Testing eleven moments of four fermion modes

The c are fermion operators, and n = c†c. Does any state have these means?
  (a) ⟨n₂⟩ = 0.85, ⟨n₃⟩ = 0.9, ⟨n₄⟩ = 0.1, ⟨n₁n₃⟩ = 0.05, ⟨n₁n₄⟩ = 0.05, ⟨n₂n₃⟩ = 0.8, ⟨n₂n₄⟩ = 0, ⟨c†₃c₄⟩ = −0.05, ⟨n₁c†₃c₄⟩ = −0.05, ⟨n₂c†₃c₄⟩ = 0, ⟨c†₁c†₂c₄c₃⟩ = −0.05
  (b) ⟨n₂⟩ = 0.8, ⟨n₃⟩ = 0.5, ⟨n₄⟩ = 0.5, ⟨n₁n₃⟩ = 0, ⟨n₁n₄⟩ = 0, ⟨n₂n₃⟩ = 0.4, ⟨n₂n₄⟩ = 0.4, ⟨c†₃c₄⟩ = 0.4, ⟨n₁c†₃c₄⟩ = 0, ⟨n₂c†₃c₄⟩ = 0.4, ⟨c†₁c†₂c₄c₃⟩ = 0.1
  (c) ⟨n₂⟩ = 0.25, ⟨n₃⟩ = 0.8, ⟨n₄⟩ = 0.2, ⟨n₁n₃⟩ = 0.5, ⟨n₁n₄⟩ = 0, ⟨n₂n₃⟩ = 0.05, ⟨n₂n₄⟩ = 0.05, ⟨c†₃c₄⟩ = 0.15, ⟨n₁c†₃c₄⟩ = 0, ⟨n₂c†₃c₄⟩ = 0.15, ⟨c†₁c†₂c₄c₃⟩ = 0.15
  (d) ⟨n₂⟩ = 0.9, ⟨n₃⟩ = 0.1, ⟨n₄⟩ = 0.85, ⟨n₁n₃⟩ = 0.05, ⟨n₁n₄⟩ = 0.05, ⟨n₂n₃⟩ = 0.05, ⟨n₂n₄⟩ = 0.8, ⟨c†₃c₄⟩ = 0.15, ⟨n₁c†₃c₄⟩ = −0.05, ⟨n₂c†₃c₄⟩ = 0.2, ⟨c†₁c†₂c₄c₃⟩ = 0

(a) For A = x₁·c†₁c₃ + x₂·c†₁c₄ + x₃·c†₃c₂ + x₄·c†₄c₂ with real x, every state has ⟨A†A⟩ = xᵀMx ≥ 0 (the G condition). Here Mᵢⱼ is the real part of ⟨Oᵢ†Oⱼ⟩, for the operators O in A. The given means are real, so the adjoint of each operator has the same mean:
  M₁₁ = ⟨n₃⟩ − ⟨n₁n₃⟩; M₁₂ = ⟨c†₃c₄⟩ − ⟨n₁c†₃c₄⟩; M₁₃ = 0; M₁₄ = ⟨c†₁c†₂c₄c₃⟩
  M₂₂ = ⟨n₄⟩ − ⟨n₁n₄⟩; M₂₃ = −⟨c†₁c†₂c₄c₃⟩; M₂₄ = 0
  M₃₃ = ⟨n₂⟩ − ⟨n₂n₃⟩; M₃₄ = −⟨n₂c†₃c₄⟩
  M₄₄ = ⟨n₂⟩ − ⟨n₂n₄⟩
With the given numbers, M = [[0.85, 0, 0, −0.05], [0, 0.05, 0.05, 0], [0, 0.05, 0.05, 0], [−0.05, 0, 0, 0.85]]. No principal 2 × 2 minor is negative. Completing squares,
  20xᵀMx = (x₂ + x₃)² + (1/17)(17x₁ − x₄)² + (288/17)x₄².

No square has a negative coefficient, which proves nothing by itself. But the means are those of |1100⟩ − |1010⟩ + |1001⟩ + 4|0110⟩ − |0011⟩ (created in the order of the modes), of squared norm 20.

(b) With the given numbers, M = [[0.5, 0.4, 0, 0.1], [0.4, 0.5, −0.1, 0], [0, −0.1, 0.4, −0.4], [0.1, 0, −0.4, 0.4]]. Completing squares,
  10xᵀMx = (1/4)(−x₂ + 4x₃ − 4x₄)² + (1/5)(5x₁ + 4x₂ + x₄)² + (1/620)(31x₂ − 36x₄)² − (71/31)x₄².

The squared forms are independent, so a negative coefficient makes xᵀMx negative for some x, and no state has these means. For example, A = c†₁c₃ − c†₁c₄ − c†₃c₂ − c†₄c₂ demands 2⟨n₂⟩ + ⟨n₃⟩ + ⟨n₄⟩ − 2⟨c†₃c₄⟩ − ⟨n₁n₃⟩ − ⟨n₁n₄⟩ − ⟨n₂n₃⟩ − ⟨n₂n₄⟩ + 2⟨n₁c†₃c₄⟩ − 2⟨n₂c†₃c₄⟩ − 4⟨c†₁c†₂c₄c₃⟩ ≥ 0, but 2·0.8 + 0.5 + 0.5 − 2·0.4 − 0.4 − 0.4 − 2·0.4 − 4·0.1 = −0.2.

(c) With the given numbers, M = [[0.3, 0.15, 0, 0.15], [0.15, 0.2, −0.15, 0], [0, −0.15, 0.2, −0.15], [0.15, 0, −0.15, 0.2]]. Completing squares,
  20xᵀMx = (3/2)(2x₁ + x₂ + x₄)² + (1/4)(−3x₂ + 4x₃ − 3x₄)² + (1/4)(x₂ − 15x₄)² − 56x₄².

No state has these means: A = c†₁c₃ − c†₁c₄ − c†₃c₂ − c†₄c₂ demands 2⟨n₂⟩ + ⟨n₃⟩ + ⟨n₄⟩ − 2⟨c†₃c₄⟩ − ⟨n₁n₃⟩ − ⟨n₁n₄⟩ − ⟨n₂n₃⟩ − ⟨n₂n₄⟩ + 2⟨n₁c†₃c₄⟩ − 2⟨n₂c†₃c₄⟩ − 4⟨c†₁c†₂c₄c₃⟩ ≥ 0, but 2·0.25 + 0.8 + 0.2 − 2·0.15 − 0.5 − 0.05 − 0.05 − 2·0.15 − 4·0.15 = −0.3.

(d) With the given numbers, M = [[0.05, 0.2, 0, 0], [0.2, 0.8, 0, 0], [0, 0, 0.85, −0.2], [0, 0, −0.2, 0.1]]. Completing squares,
  20xᵀMx = (x₁ + 4x₂)² + 2(−2x₃ + x₄)² + 9x₃².

The means pass, and are those of |1100⟩ − |1010⟩ + |1001⟩ + |0110⟩ + 4|0101⟩, of squared norm 20.